Relaxation rate of a kinetically constrained three-state chain

In equilibrium the sites of an infinite chain independently hold 0, 1 or 2, with probabilities 1/4, 1/2 and 1/4. Site i is redrawn at rate 1 in the surroundings 0·1, 0·2, 2·1 and at rate 2 in the surroundings 0·0, 1·1, 2·0, 2·2 (the dot is site i), and is frozen otherwise. Bound the generator's gap Δ.

All bounds are rounded outwards (lower ones down, upper ones up). The percentage width comes from the printed bounds, as does the percentage after “at least”, which is rounded down.

Minus the generator is H = Σhᵢ, where hᵢ = g(1 − average over site i), and the rate g depends on the context, which is written with a dot for that site. A site with 1 on its right is always mobile, so that string can spread to free any site, and only constants are invariant.

On 2 free sites (in parentheses) between fixed ones, the slowest blocks of H are
0(00,01,02,10,11,12,20,21,22)0: [[12,−4,−2,−4,0,0,−2,0,0], [−2,7,−2,0,−2,0,0,−1,0], [−2,−4,9,0,0,−2,0,0,−1], [−2,0,0,4,0,0,−2,0,0], [0,−1,0,0,2,0,0,−1,0], [0,0,−1,0,0,2,0,0,−1], [−2,0,0,−4,0,0,12,−4,−2], [0,−1,0,0,−2,0,−2,7,−2], [0,0,−1,0,0,−2,−2,−4,9]]/4, characteristic polynomial x(2x − 1)(x − 3)(x² − 3x + 1)(2x² − 9x + 8)(2x² − 10x + 9), eigenvalues 0, (3 − √5)/2, 1/2, (5 − √7)/2, (9 − √17)/4, …
0(00,01,02,10,11,12,20,21,22)2: [[9,−2,−1,−4,0,0,−2,0,0], [−1,5,−1,0,−2,0,0,−1,0], [−1,−2,6,0,0,−2,0,0,−1], [−2,0,0,4,0,0,−2,0,0], [0,−1,0,0,2,0,0,−1,0], [0,0,−1,0,0,2,0,0,−1], [−2,0,0,−4,0,0,12,−4,−2], [0,−1,0,0,−2,0,−2,7,−2], [0,0,−1,0,0,−2,−2,−4,9]]/4, characteristic polynomial x(4x³ − 20x² + 27x − 7)(16x⁵ − 144x⁴ + 465x³ − 663x² + 415x − 88), eigenvalues 0, 0.338, 0.428, 1.13, 1.19, …

A short certificate, checked exactly, is M = 0.25{h₁,h₂} + 0.53{h₂,h₃} + 0.22{h₃,h₄} + 0.5{h₁,h₃} + 0.5{h₂,h₄} + {h₁,h₄} + ΣᵢΣ_P aᵢ(P) g(P) Pᵢ ≥ 0, where h = Σg(P) P, with one projector P for each context:
context | g | a₁, a₂, a₃, a₄ | g − Σa
0·0 | 2 | 0.1, 0.5, 1, 0.2 | 0.2
0·1, 2·1 | 1 | 0, 0.4, 0.4, 0 | 0.2
0·2 | 1 | −0.05, 0.2, 0.55, 0.1 | 0.2
1·1 | 2 | 0.25, 0.97, 0.52, 0.06 | 0.2
2·0 | 2 | 0.05, 0.52, 1, 0.23 | 0.2
2·2 | 2 | 0.06, 0.55, 0.95, 0.24 | 0.2
The anticommutators have total weight 1 at each distance up to 3, as in H², and farther terms commute and have products ≥ 0. So the translates of M add up to at most H² − 0.2H, and Δ ≥ 0.2.

Upper bounds. A test function Σₓe^(ikx)uₓ gives Δ ≤ f/S, its Dirichlet form over its variance, per site. Below, [w] is 1 where the string w occurs and 0 elsewhere. For u = [11] at k = π, f sums probability × rate × |change|² over one direction of each move that contributes: 0(1→0)1 1/16 × 1/4 × 1; 0(2→1)1 1/32 × 1/2 × 1; 2(1→0)1 1/16 × 1/4 × 1; 2(2→1)1 1/32 × 1/2 × 1. S is the Fourier sum of the covariances at all distances. The best few distinct bounds from each length of string, with k the best multiple of π/2 or π/3 for each u:
u | mean | covariance at distance 0, 1, … | k | S | f | Δ ≤
[0] | 1/4 | 3/16 | 0 | 3/16 | 57/256 | 19/16
[10] | 1/8 | 7/64, −1/64 | π | 9/64 | 5/32 | 10/9
[11] | 1/4 | 3/16, 1/16 | π | 1/16 | 1/16 | 1
[100] | 1/32 | 31/1024, −1/1024, −1/1024 | π | 31/1024 | 21/512 | 42/31
[110] | 1/16 | 15/256, −1/256, −1/256 | π | 15/256 | 5/64 | 4/3
Optimizing u on 1, 2, 3, 4, 5 sites (2, 6, 18, 54, 162 parameters, 0.1 s) gives Δ ≤ 19/16, 0.576, 0.365, 0.340, 0.337 at k = 0, π, π, π, π.

Lower bounds. Let εₘ be the least nonzero level of m consecutive terms with the worst fixed boundary. Terms more than 1 apart commute, so their products are ≥ 0, and ‖h‖ ≤ 2. Squaring the block and adding its translates, as Knabe did, then gives Δ ≥ (mεₘ − 2)/(m − 1), which no length below makes positive. More flexibly, a semidefinite program makes Σᵢⱼhᵢhⱼ/(m − |i − j|) − γΣhᵢ/m + Y⊗1 − 1⊗Y ≥ 0 on the block, where Y acts on the excited states of m − 1 terms, within each class of strings that they connect. Over all translates Y cancels and only distant products are missing, so H² ≥ γH and Δ ≥ γ.
m | largest matrix | εₘ ≥ | that boundary | unknowns in Y | γ | seconds
2 | 9 | 0.3382 | 0…2 | 21 | fails (≈ −0.59) | 0.03
3 | 27 | 0.1087 | 1…2 | 294 | 0.00391 | 0.1
4 | 81 | 0.1510 | 1…2 | 3159 | 0.312 | 12
5 | 243 | 0.1763 | 1…2 | – | not run | 0.3

What mattered at m = 3. Each version of that inequality is limited by a worst block state (uncertified), whose products at distance 0, 1, … add up to about the best γ, in units of its energy. With Y = 0 it has 22, 55, 23% of its energy on successive terms, whereas Y forces equal shares.
version | % of its energy in the leading contexts | products by distance | γ
Y = 0 | 1·1: 34, 2·0: 19, 0·0: 18, 0·1: 14, the rest: 15 | 1.713, −2.345, ≈0 | none
no products beyond distance 1 | 1·1: 49, 2·0: 9, 2·1: 9, 0·1: 9, the rest: 24 | 1.755, −2.034 | none
full | 1·1: 33, 2·1: 16, 0·1: 15, 0·0: 10, the rest: 26 | 1.6053, −1.6875, 0.0861 | 0.00391

So 0.312 ≤ Δ ≤ 0.337, a width of 7.4% of the upper bound. The level ε₅ ≤ 0.1764, with 5, 18, 30, 34, 13% of its energy on successive terms, lies at least 43% below Δ: the ends put it inside the bulk gap.